# A lower bound from sets of anticommuting Pauli strings: 4 electrons in 3 orbitals of Ti(CH₂)₂

Ti(CH₂)₂, linear at the metal. Bond lengths in Å: Ti–C2, Ti–C5 1.89. We keep 4 electrons in 3 localized RHF/def2-SVP orbitals, and freeze the other 34. Filled in the mean field: 1 = π(C2–Ti–C5), 2 = p(C2) + p(C5). Empty: 3 = π*(C2–Ti–C5). Only the repulsion integrals that round to at least 20 millihartree in size are kept, and the mean field of the others is included in h.

H = Σ h_pq E_pq + ½ Σ (pq|rs) (E_pq E_rs − δ_qr E_ps), where E_pq = a†_p↑ a_q↑ + a†_p↓ a_q↓. It is defined by these rounded integrals, in units of 10 millihartree, with h_pq = h_qp and (pq|rs) = (qp|rs) = (rs|pq). Any others are zero.
h11 = −129, h22 = −101, h33 = −99, h13 = 17
(11|11) = 41, (11|22) = 29, (11|33) = 38, (22|22) = 28, (22|33) = 30, (33|33) = 39
(12|12) = 7, (13|13) = 11, (23|23) = 9
(11|13) = −10, (33|13) = −4
(12|23) = 7

Proved bounds are rounded outwards, and the gaps between them come from the printed numbers. Means, estimates and other approximate numbers below are rounded one at a time, so a list of them can miss its exact total in the last digit, and one that shows as zero may just be small. The bounds and gains that are used to compare choices come from unrounded coefficients, so a proof with rounded ones can differ from them. Choices that are combined are tuned again together, so their gains do not simply add.

The aim is to bound the lowest energy E with two up and two down electrons from below, mainly by using which terms of H anticommute.

## Pauli strings

Give each spin orbital a qubit, and write a string as its 3 up qubits, a dot and its 3 down qubits. The Jordan–Wigner mapping turns an occupation into (1 − Z)/2, and a hop a†_p a_q + a†_q a_p into (XZ…ZX + YZ…ZY)/2, running from p to q. With fixed numbers of up and down electrons, exchanging X and Y in a half that has an even number of each, as all of ours do, leaves a string's mean unchanged, and so does exchanging the two halves, in a ground state that is even or odd under reversing all spins. So we may add up the coefficients of such equivalent strings, and later use whichever of them is convenient. Then E is the mean, in that ground state, of
−218.5 + 50.5 ZII·III + 36 IZI·III + 21.5 IIZ·III + 11 ZZI·III + 13.5 ZIZ·III + 10.25 ZII·ZII + 14.5 ZII·IZI + 19 ZII·IIZ + 10.5 IZZ·III + 7 IZI·IZI + 15 IZI·IIZ + 9.75 IIZ·IIZ + 7 XIX·III + 13 XZX·III + 10 XZX·ZII + 4 XZX·IIZ + 7 XXI·XXI + 14 XXI·IXX + 11 XZX·XZX + 9 IXX·IXX

Each string P has P² = 1, so 1 ± P = (1 ± P)²/2 is a square. Bounding every string by itself gives E ≥ −218.5 − 293.5 = −512.

## A trial state

H is small enough to diagonalize numerically, so we use the ground state and its energy to choose a short trial state, allowing up to nine configurations and 36 determinants in all. For an upper bound, mix these configurations, where |220⟩ means a†_1↑ a†_1↓ a†_2↑ a†_2↓ acting on the vacuum, and so on:
φ1 = |220⟩
φ2 = |022⟩
φ3 = |202⟩
The determinant |220⟩ has the energy −2·129 − 2·101 + 41 + 28 + 4·29 − 2·7 = −289. By the Slater–Condon rules, the lower triangle of ⟨φi|H + 289|φj⟩ is
φ1: 0
φ2: 11, 58
φ3: 9, 7, 43
Take ψ = 20 φ1 − 3 φ2 − 3 φ3. Then ⟨ψ|H + 289|ψ⟩ = −1365 and ⟨ψ|ψ⟩ = 418, so E ≤ −289 − 1365/418 ≤ −292.26.

## Using the numbers of electrons

A term c P wastes |c| + c ⟨P⟩, which we work out, like the later slacks and sums of squares, from unrounded means. In ψ, the strings with only Z waste about 150.2, and the others waste 69.6. But the numbers of electrons are fixed, so
M↑ = 1 + ZII·III + IZI·III + IIZ·III
is zero. So we can add ½ (M B + B M) for any B, which is the product M B without the pairs of strings that anticommute. Each string in B adds its coefficient to all its products with a single Z, so it can reduce several of them at once. We can also subtract a product (1 ± P)(1 ± P′) of commuting strings, which is a square, and wastes little if one factor nearly vanishes in ψ. We let B have a constant, each single Z and each hop with a nonzero (pq|rr), and allow every product in which P and P′ are single Z, or are ZZ that share a Z. We expect good multiples to cancel the strings whose signs are wrong for ψ, and to leave large ones with the right sign, as the next step will need those. To find the multiples, we don't use ψ, but look ahead, and tune them for a high bound together with sets of anticommuting strings of any size, with a small penalty on the products. We keep those multiples throughout, though others may suit single strings or pairs better. With multiples that were tuned numerically, together with anticommuting sets, adding
M↑ (−6.25 − 8 ZII·III − 3 IZI·III − 5.5 IIZ·III − 9.25 III·ZII − 5.25 III·IZI − 9.75 III·IIZ − 7 XZX·III − 3.5 III·XZX)
and subtracting
(1 + ZII·III)(1 + III·ZII) + 1.75(1 + IZI·III)(1 + III·IZI)
leaves the constant −244 and these strings.

| string | coefficient | mean in ψ |
| --- | --- | --- |
| ZII·III | 25 | −0.96 |
| IZI·III | 18 | −0.96 |
| IZZ·III | 2 | −0.96 |
| XZX·III | 2.5 | 0.00 |
| XZX·ZII | 6.5 | 0.00 |
| XZX·IZI | −3.5 | 0.00 |
| XZX·IIZ | 0.5 | 0.00 |
| XXI·XXI | 7 | 0.04 |
| XXI·IXX | 14 | 0.00 |
| XZX·XZX | 11 | −0.29 |
| IXX·IXX | 9 | −0.29 |

The products waste about 0.2. Now the strings with only Z waste about 1.9 and the others 48.6, and bounding each by itself gives E ≥ −244 − 99 = −343.

## Pairs of anticommuting strings

Two strings anticommute when the number of places at which they have different letters, neither of them I, is odd. If all the strings in A = Σ c P anticommute with each other, their cross terms cancel and A² = Σ c². So for any r ≥ √(Σ c²), r + A ≥ (r + A)²/2r ≥ 0, and the whole set costs r in place of Σ |c|. We take r to be that root, rounded up. A small term x that joins a large term z then adds only about x²/2z. So we expect a string whose mean is small to do best with a partner that is large and already has the right sign. A large string can be divided among several sets, and it is best divided in proportion to the sizes of its partners.

Searching numerically through the 42 inequivalent pairs for the best bound, and then dropping any that add little, gives these.

| set | r | slack in ψ |
| --- | --- | --- |
| 2 IZZ·III + 2.5 XZX·III | 3.21 | 1.30 |
| 5.5 ZII·III + 6.5 XZX·ZII | 8.52 | 3.26 |
| 3 ZII·III − 3.5 XZX·IZI | 4.61 | 1.74 |
| 5.9 IZI·III + 7 XXI·XXI | 9.16 | 3.82 |
| 7.3 ZII·III + 8.7 XXI·IYY | 11.36 | 4.37 |
| 4.5 IZI·III + 5.3 XXI·IYY | 6.96 | 2.65 |
| 9.2 ZII·III + 11 XZX·XZX | 14.35 | 2.39 |
| 7.6 IZI·III + 9 IYY·IXX | 11.78 | 1.92 |

That leaves, outside any set,
0.5 XZX·IIZ
whose sizes add up to 0.5, with a slack of about 0.50 in ψ.
Hence E ≥ −244 − 3.21 − 8.52 − 4.61 − 9.16 − 11.36 − 6.96 − 14.35 − 11.78 − 0.5 = −314.45.

## Larger sets

The same square shows that the means of anticommuting strings obey the uncertainty relation Σ ⟨P⟩² ≤ 1. The bound above, with its best shares, would be reached if each string had the mean −c/r of its set, or ±1 outside any set. A larger set can help only if those means break the relation. Repeat the numerical search, with sets of any size. Its result includes five larger sets. The table has the three with the largest r, and for comparison four random sets, cut to their three largest strings. The last column is what each would add alone to the pairs' bound (computed, not proved).

| source | strings | means that reach the bound | their sum of squares | the same sum in ψ | gain |
| --- | --- | --- | --- | --- | --- |
| the search | ZII·III, XZX·ZII, YYI·XXI, XXI·IYY, XZX·XZX | −0.64, −0.76, −0.76, −0.76, −0.76 | 2.75 | 1.00 | 12.1 |
| the search | IZI·III, XXI·XXI, XXI·IYY, IYY·YYI, IYY·IXX | −0.64, −0.76, −0.76, −0.76, −0.76 | 2.75 | 1.00 | 10.6 |
| the search | ZII·III, XZX·III, XXI·XXI, XXI·IYY | −0.64, −0.78, −0.76, −0.76 | 2.19 | 0.92 | 4.0 |
| random | XZX·III, XXI·XXI, IXX·IYY | −0.78, −0.76, −0.76 | 1.78 | 0.08 | 1.1 |
| random | XZX·IZI, YYI·XXI, IYY·IYY | 0.76, −0.76, −0.76 | 1.75 | 0.08 | 1.8 |
| random | ZII·XZX, XXI·IYY, IXX·XXI | −0.76, −0.76, −0.76 | 1.75 | 0.00 | 2.0 |
| random | YYI·XXI, XXI·IYY, XZX·XZX | −0.76, −0.76, −0.76 | 1.75 | 0.08 | 2.2 |

In full, that search gives these sets.

| set | r | slack in ψ |
| --- | --- | --- |
| 3.6 ZII·III + 2.5 XZX·III + 0.6 XXI·XXI + 0.8 XXI·IYY | 4.5 | 1.08 |
| 3 ZII·III − 2.1 XZX·IZI + 0.5 YYI·XXI + 0.7 YYI·IYY | 3.77 | 0.92 |
| 2 IZZ·III − 1.4 XZX·IZI + 0.3 YYI·XXI + 0.5 YYI·IYY | 2.51 | 0.61 |
| 18.4 ZII·III + 6.5 XZX·ZII + 2.9 YYI·XXI + 4.2 XXI·IYY + 11 XZX·XZX | 22.98 | 2.34 |
| 18 IZI·III + 2.7 XXI·XXI + 3.9 XXI·IYY + 3.9 IYY·YYI + 9 IYY·IXX | 21.05 | 1.36 |

That leaves, outside any set,
0.5 XZX·IIZ
whose sizes add up to 0.5, with a slack of about 0.50 in ψ.
Hence E ≥ −244 − 4.5 − 3.77 − 2.51 − 22.98 − 21.05 − 0.5 = −299.31.

## Result

So −299.31 ≤ E ≤ −292.26 is proved for this Hamiltonian. The window is 7.05 wide (about 71 millihartree). Diagonalizing in floating point gives E ≈ −292.29, which isn't part of the proof.

# The same method for two C–H σ bonds of 1,4-dioxane

1,4-dioxane (C₄H₈O₂, SMILES C1COCCO1, with its heavy atoms numbered from the left). Bond lengths in Å: C4–H11 1.09; C4–H12 1.10. We keep 4 electrons in 4 atom-centred combinations of RHF/6-31G orbitals, and freeze the other 44. They are 1 = sp(C4→H11), 2 = s(H11), 3 = sp(C4→H12), 4 = s(H12). Only the Coulomb integrals (pp|qq) and the larger exchange integrals (pq|pq) are kept, and the mean field of the others is included in h.

H = Σ h_pq E_pq + ½ Σ (pq|rs) (E_pq E_rs − δ_qr E_ps), where E_pq = a†_p↑ a_q↑ + a†_p↓ a_q↓. It is defined by these rounded integrals, in units of 10 millihartree, with h_pq = h_qp and (pq|rs) = (qp|rs) = (rs|pq). Any others are zero.
h11 = −202, h22 = −151, h33 = −201, h44 = −152, h12 = −41, h13 = −5, h14 = −5, h23 = −5, h24 = −7, h34 = −40
(11|11) = 81, (11|22) = 49, (11|33) = 66, (11|44) = 38, (22|22) = 81, (22|33) = 38, (22|44) = 26, (33|33) = 80, (33|44) = 49, (44|44) = 81
(13|13) = 7

The aim is to bound the lowest energy E with two up and two down electrons from below, mainly by using which terms of H anticommute.

## Pauli strings

Give each spin orbital a qubit, and write a string as its 4 up qubits, a dot and its 4 down qubits. With fixed numbers of up and down electrons, exchanging X and Y in a half that has an even number of each, as all of ours do, leaves a string's mean unchanged, and so does exchanging the two halves, in a ground state that is even or odd under reversing all spins. So we may add up the coefficients of such equivalent strings, and later use whichever of them is convenient. Then E is the mean, in that ground state, of
−362.75 + 12 ZIII·IIII − 2.5 IZII·IIII + 11.5 IIZI·IIII − 1.5 IIIZ·IIII + 24.5 ZZII·IIII + 29.5 ZIZI·IIII + 19 ZIIZ·IIII + 20.25 ZIII·ZIII + 24.5 ZIII·IZII + 33 ZIII·IIZI + 19 ZIII·IIIZ + 19 IZZI·IIII + 13 IZIZ·IIII + 20.25 IZII·IZII + 19 IZII·IIZI + 13 IZII·IIIZ + 24.5 IIZZ·IIII + 20 IIZI·IIZI + 24.5 IIZI·IIIZ + 20.25 IIIZ·IIIZ − 82 XXII·IIII − 10 XZXI·IIII − 10 XZZX·IIII − 10 IXXI·IIII − 14 IXZX·IIII − 80 IIXX·IIII + 7 XZXI·XZXI

Bounding every string by itself gives E ≥ −362.75 − 583.75 = −946.5.

## A trial state

H is small enough to diagonalize numerically, so we use the ground state and its energy to choose a short trial state, allowing up to nine configurations and 36 determinants in all. For an upper bound, mix these configurations, where |20↑↓⟩ means a†_1↑ a†_1↓ a†_3↑ a†_4↓ acting on the vacuum, and so on:
φ1 = |↑↓↑↓⟩ − |↑↓↓↑⟩ − |↓↑↑↓⟩ + |↓↑↓↑⟩
φ2 = |20↑↓⟩ − |20↓↑⟩
φ3 = |↑↓20⟩ − |↓↑20⟩
φ4 = |2020⟩
φ5 = |02↑↓⟩ − |02↓↑⟩
φ6 = |0220⟩
φ7 = |↑↓02⟩ − |↓↑02⟩
φ8 = |2002⟩
φ9 = |0202⟩
The determinant |↑↓↑↓⟩ has the energy −202 − 151 − 201 − 152 + 49 + 66 + 38 + 38 + 26 + 49 − 7 = −447. By the Slater–Condon rules, the lower triangle of ⟨φi|H + 447|φj⟩ is
φ1: 14
φ2: −164, 42
φ3: −160, 0, 44
φ4: 0, −80, −82, 52
φ5: −164, 0, 0, 0, 100
φ6: 0, 0, −82, 0, −80, 56
φ7: −160, 0, 0, 0, 0, 0, 96
φ8: 0, −80, 0, 0, 0, 0, −82, 53
φ9: 0, 0, 0, 0, −80, 0, −82, 0, 107
Take ψ = 20 φ1 + 19 φ2 + 19 φ3 + 17 φ4 + 14 φ5 + 14 φ6 + 15 φ7 + 15 φ8 + 10 φ9. Then ⟨ψ|H + 447|ψ⟩ = −616741 and ⟨ψ|ψ⟩ = 4696, so E ≤ −447 − 616741/4696 ≤ −578.33.

## Using the numbers of electrons

A term c P wastes |c| + c ⟨P⟩, which we work out, like the later slacks and sums of squares, from unrounded means. In ψ, the strings with only Z waste about 313.4, because they can't all take their best signs at once, and the others waste 54.7. But the numbers of electrons are fixed, so
M↑ = ZIII·IIII + IZII·IIII + IIZI·IIII + IIIZ·IIII
is zero. So we can add ½ (M B + B M) for any B, which is the product M B without the pairs of strings that anticommute. With multiples that were tuned numerically, together with anticommuting sets, adding
M↑ (−11 ZIII·IIII − 3.75 IZII·IIII − 15.25 IIZI·IIII − 8 IIIZ·IIII − 16.25 IIII·ZIII − 6.75 IIII·IZII − 16.75 IIII·IIZI − 6.25 IIII·IIIZ)
and subtracting
3.25(1 + ZIII·IIII)(1 + IIZI·IIII) + 1.25(1 − IZII·IIII)(1 − IIIZ·IIII) + 0.25(1 + ZZII·IIII)(1 + ZIII·ZIII) + 1.5(1 + ZZII·IIII)(1 + ZIII·IZII) + 0.25(1 + IIZZ·IIII)(1 + IIZI·IIZI) + 1.25(1 + IIZZ·IIII)(1 + IIZI·IIIZ)
leaves the constant −408.5 and these strings.

| string | coefficient | mean in ψ |
| --- | --- | --- |
| ZIII·IIII | 8.75 | −0.12 |
| IZII·IIII | −1.25 | 0.12 |
| IIZI·IIII | 8.25 | −0.09 |
| IIIZ·IIII | −0.25 | 0.09 |
| ZZII·IIII | 8 | −1.00 |
| ZIII·ZIII | 3.75 | −0.18 |
| ZIII·IZII | −0.25 | 0.18 |
| ZIII·IIIZ | −3.5 | 0.01 |
| IZII·IZII | 12 | −0.18 |
| IZII·IIZI | −4.5 | 0.01 |
| IIZZ·IIII | −0.25 | −1.00 |
| IIZI·IIZI | 3 | −0.16 |
| IIIZ·IIIZ | 12.75 | −0.16 |
| XXII·IIII | −82 | 0.97 |
| XZXI·IIII | −10 | 0.00 |
| XZZX·IIII | −10 | 0.00 |
| IXXI·IIII | −10 | 0.00 |
| IXZX·IIII | −14 | 0.00 |
| IIXX·IIII | −80 | 0.98 |
| XZXI·XZXI | 7 | 0.00 |

The products waste about 3.5. Now the strings with only Z waste about 51.4 and the others 54.7, and bounding each by itself gives E ≥ −408.5 − 279.5 = −688.

## Pairs of anticommuting strings

Searching numerically through the 70 inequivalent pairs for the best bound, and then dropping any that add little, gives these.

| set | r | slack in ψ |
| --- | --- | --- |
| 8.75 ZIII·IIII − 13.9 XXII·IIII | 16.43 | 1.89 |
| 3.75 ZIII·ZIII − 6 XXII·IIII | 7.08 | 0.57 |
| 12 IZII·IZII − 19.2 XXII·IIII | 22.65 | 1.81 |
| −15.9 XXII·IIII − 10 XZZX·IIII | 18.79 | 3.32 |
| −15.9 XXII·IIII − 10 IYYI·IIII | 18.79 | 3.32 |
| 8 ZZII·IIII − 5.1 IXZX·IIII | 9.49 | 1.49 |
| 12.75 IIIZ·IIIZ − 20 IIXX·IIII | 23.72 | 2.11 |
| −8.9 IXZX·IIII − 14 IIXX·IIII | 16.59 | 2.85 |
| 8.25 IIZI·IIII − 13 IIYY·IIII | 15.4 | 1.88 |
| 3 IIZI·IIZI − 4.7 IIYY·IIII | 5.58 | 0.50 |
| −10 XZXI·IIII − 15.7 IIYY·IIII | 18.62 | 3.21 |
| −3.5 ZIII·IIIZ − 5.5 IIII·IIXX | 6.52 | 1.10 |
| −4.5 IZII·IIZI − 7.1 IIII·IIYY | 8.41 | 1.41 |
| −11.1 XXII·IIII + 7 XZXI·XZXI | 13.13 | 2.33 |

That leaves, outside any set,
−1.25 IZII·IIII − 0.25 IIIZ·IIII − 0.25 ZIII·IZII − 0.25 IIZZ·IIII
whose sizes add up to 2, with a slack of about 2.04 in ψ.
Hence E ≥ −408.5 − 16.43 − 7.08 − 22.65 − 18.79 − 18.79 − 9.49 − 23.72 − 16.59 − 15.4 − 5.58 − 18.62 − 6.52 − 8.41 − 13.13 − 2 = −611.7.

## Larger sets

Repeat the numerical search, with sets of any size. Its result includes ten larger sets. The table has the three with the largest r, and for comparison four random sets, cut to their three largest strings. The last column is what each would add alone to the pairs' bound (computed, not proved).

| source | strings | means that reach the bound | their sum of squares | the same sum in ψ | gain |
| --- | --- | --- | --- | --- | --- |
| the search | IIIZ·IIIZ, XZZX·IIII, IXZX·IIII, IIXX·IIII | −0.54, 0.53, 0.54, 0.84 | 1.57 | 0.99 | 7.0 |
| the search | IZII·IZII, XXII·IIII, IYYI·IIII, IYZY·IIII | −0.53, 0.85, 0.53, 0.54 | 1.57 | 0.98 | 6.9 |
| the search | IIZI·IIII, XZXI·IIII, IXXI·IIII, IIYY·IIII | −0.54, 0.54, 0.53, 0.84 | 1.57 | 0.97 | 5.9 |
| random | ZZII·IIII, IXXI·IIII, IXZX·IIII | −0.84, 0.53, 0.54 | 1.28 | 1.00 | 1.4 |
| random | ZZII·IIII, IXXI·IIII, XZXI·XZXI | −0.84, 0.53, −0.53 | 1.28 | 1.00 | 0.9 |
| random | XXII·IIII, XZZX·IIII, XZXI·XZXI | 0.85, 0.53, −0.53 | 1.28 | 0.95 | 2.5 |
| random | XXII·IIII, IYYI·IIII, IYZY·IIII | 0.85, 0.53, 0.54 | 1.29 | 0.95 | 2.8 |

In full, that search gives these sets.

| set | r | slack in ψ |
| --- | --- | --- |
| 8.75 ZIII·IIII − 22.3 XXII·IIII − 3 XZXI·IIII − 2.5 XZZX·IIII | 24.28 | 1.57 |
| 3.75 ZIII·ZIII − 9.6 XXII·IIII − 1.3 XZXI·IIII − 1.1 XZZX·IIII | 10.45 | 0.43 |
| −1.25 IZII·IIII − 3.4 XXII·IIII − 0.4 IYYI·IIII − 0.7 IYZY·IIII | 3.72 | 0.27 |
| 12 IZII·IZII − 33 XXII·IIII − 4.3 IYYI·IIII − 6.3 IYZY·IIII | 35.94 | 1.67 |
| 12.75 IIIZ·IIIZ − 4 XZZX·IIII − 7 IXZX·IIII − 37 IIXX·IIII | 39.96 | 1.67 |
| 8.25 IIZI·IIII − 3 XZXI·IIII − 2.8 IXXI·IIII − 22.5 IIYY·IIII | 24.32 | 1.48 |
| 3 IIZI·IIZI − 1.1 XZXI·IIII − IXXI·IIII − 8.2 IIYY·IIII | 8.86 | 0.35 |
| −4.5 IZII·IIZI − 1.6 IIII·XZXI − 1.5 IIII·IXXI − 12.3 IIII·IIYY | 13.28 | 1.18 |
| 8 ZZII·IIII − 0.9 XZZX·IIII + 2.5 XZXI·XZXI | 8.43 | 0.43 |
| −3.5 ZIII·IIIZ − 13.7 XXII·IIII − 1.5 XZZX·IIII + 4.5 XZXI·XZXI | 14.92 | 1.57 |

That leaves, outside any set,
−0.25 IIIZ·IIII − 0.25 ZIII·IZII − 0.25 IIZZ·IIII
whose sizes add up to 0.75, with a slack of about 0.93 in ψ.
Hence E ≥ −408.5 − 24.28 − 10.45 − 3.72 − 35.94 − 39.96 − 24.32 − 8.86 − 13.28 − 8.43 − 14.92 − 0.75 = −593.41.

## Result

So −593.41 ≤ E ≤ −578.33 is proved for this Hamiltonian. The window is 15.08 wide (about 151 millihartree). Diagonalizing in floating point gives E ≈ −578.59, which isn't part of the proof.